The mixture A₄B₂C in a two-dimensional trap, with Gaussian forces

Four bosons A of mass 2, two bosons B of mass 1 and one particle C of mass 1 move in ℝ², each with p²/2m + ½mx² (ħ = ω = 1). A pair at distance r has V = −exp(−r²) for AA, V = −2 exp(−r²) for AB, V = 2 exp(−r²) for AC, V = −exp(−r²) for BB and V = exp(−r²) for BC. E is the ground-state energy.

Bounds, including those on the pairs' levels, are rounded outwards (lower ones down, upper ones up). The gap and percentages come from the printed numbers.

The total mass is 8 + 2 + 1 = 11. Post's identity makes H − 1 a sum of pair terms ½wp² + ½kr² + V, with k = mm′/11 and w = (m + m′)²/(11mm′). Bazley's projection certifies their levels.
pair | number | k | w | √(wk) | first order | level ≥
AA | 6 | 4/11 | 4/11 | 0.3636 | 0.3636 − 0.5000 | −0.2179
AB | 8 | 2/11 | 9/22 | 0.2727 | 0.2727 − 0.8000 | −0.8904
AC | 4 | 2/11 | 9/22 | 0.2727 | 0.2727 + 0.8000 | 0.6651
BB | 1 | 1/11 | 4/11 | 0.1818 | 0.1818 − 0.3333 | −0.3034
BC | 2 | 1/11 | 4/11 | 0.1818 | 0.1818 + 0.3333 | 0.3717
So E ≥ 1 − 6 × 0.2179 − 8 × 0.8904 + 4 × 0.6651 − 0.3034 + 2 × 0.3717 = −4.3302.

The internal kinetic energy of A₄ and B₂ can be reshared, since any normalized mix of pᵢ − P/N, pⱼ − P′/N′ and two species' relative momentum is conjugate to r, with P and P′ their total momenta. A share s from N bosons of total mass M gives like pairs w = 4s/M, and n unlike pairs √w = Σ√(s(N − 1)²/Mn) + √((M + M′)²/11MM′n). A gives 0.573 (was 8/11) to AA, 0.408 (was 2/11) to AB and 0.019 (was 1/11) to AC; B gives 0.816 (was 8/11) to AB, 0.176 (was 2/11) to BB and 0.008 (was 1/11) to BC (0.75 s to optimize).
pair | w, rounded down | √(wk) | first order | level ≥
AA | 0.573 × 1/2 ≥ 0.28650 | 0.3228 | 0.3228 − 0.5298 | −0.2927
AB | [√(0.408 × 9/64) + √(0.816 × 1/16) + √(25/352)]² ≥ 0.53562 | 0.3121 | 0.3121 − 0.7363 | −0.7627
AC | [√(0.019 × 9/32) + √(81/352)]² ≥ 0.30559 | 0.2357 | 0.2357 + 0.8709 | 0.6307
BB | 0.176 × 2 ≥ 0.35200 | 0.1789 | 0.1789 − 0.3370 | −0.3120
BC | [√(0.008 × 1/4) + √(9/44)]² ≥ 0.24699 | 0.1498 | 0.1498 + 0.3776 | 0.3446
Now E ≥ 1 − 6 × 0.2927 − 8 × 0.7627 + 4 × 0.6307 − 0.3120 + 2 × 0.3446 = −3.9578.

From above take exp(−½Σar²), with a = 0.74 for AA, 0.6 for AB, 0.054 for AC, 0.28 for BB and 0.028 for BC. A pair has ⟨r²⟩ = R and ⟨exp(−r²)⟩ = (1 + R)^(−1), where R is its resistance in a network of conductances a. Modes within A have stiffness 4 × 0.74 + 2 × 0.6 + 1 × 0.054 = 4.214 and within B have stiffness 4 × 0.6 + 2 × 0.28 + 1 × 0.028 = 2.988. Energies are rounded up.
pair | R | (1/2)a(1/m + 1/m′) | (1/2)kR | ⟨V⟩ | all such pairs
AA | 2/4.214 ≈ 0.4746 | 0.3700 | 0.0863 | −0.6781 | −1.3308
AB | (3/4)/4.214 + (1/2)/2.988 + 1/4.84447 ≈ 0.55174 | 0.4500 | 0.0502 | −1.2888 | −6.3088
AC | (3/4)/4.214 + 1/0.2714 ≈ 3.863 | 0.0405 | 0.3512 | 0.4113 | 3.2120
BB | 2/2.988 ≈ 0.6693 | 0.2800 | 0.0305 | −0.5990 | −0.2885
BC | (1/2)/2.988 + 1/0.2627 ≈ 3.974 | 0.0280 | 0.1807 | 0.2011 | 0.8196
With the centre of mass, E ≤ −2.8965.

So −3.9578 ≤ E ≤ −2.8965. The gap 1.0613 is 6.2% of the trial state's Σ|⟨V⟩| = 17.0, and resharing closed 26% of Post's. Gaussians of the unrounded widths overshoot the reshared levels by totals of 0.0164 for AA, 0.0760 for AB, 0.6854 for AC, 0.0064 for BB and 0.1365 for BC, leaving 0.1406 for the trial state's extra kinetic energy and rounding. Attraction wins, as E is below the free 7. Without the trap this state has internal energy −6.612 or less, so some of the atoms bind by themselves.

Changing only AB gives:
V for AB | A's share to AB | Post | reshared | upper
2 exp(−r²) | 0.069 | 8.113 | 8.370 | 10.817
−exp(−r²) | 0.254 | 0.887 | 1.014 | 1.999
−4 exp(−r²) | 0.595 | −16.204 | −15.046 | −13.896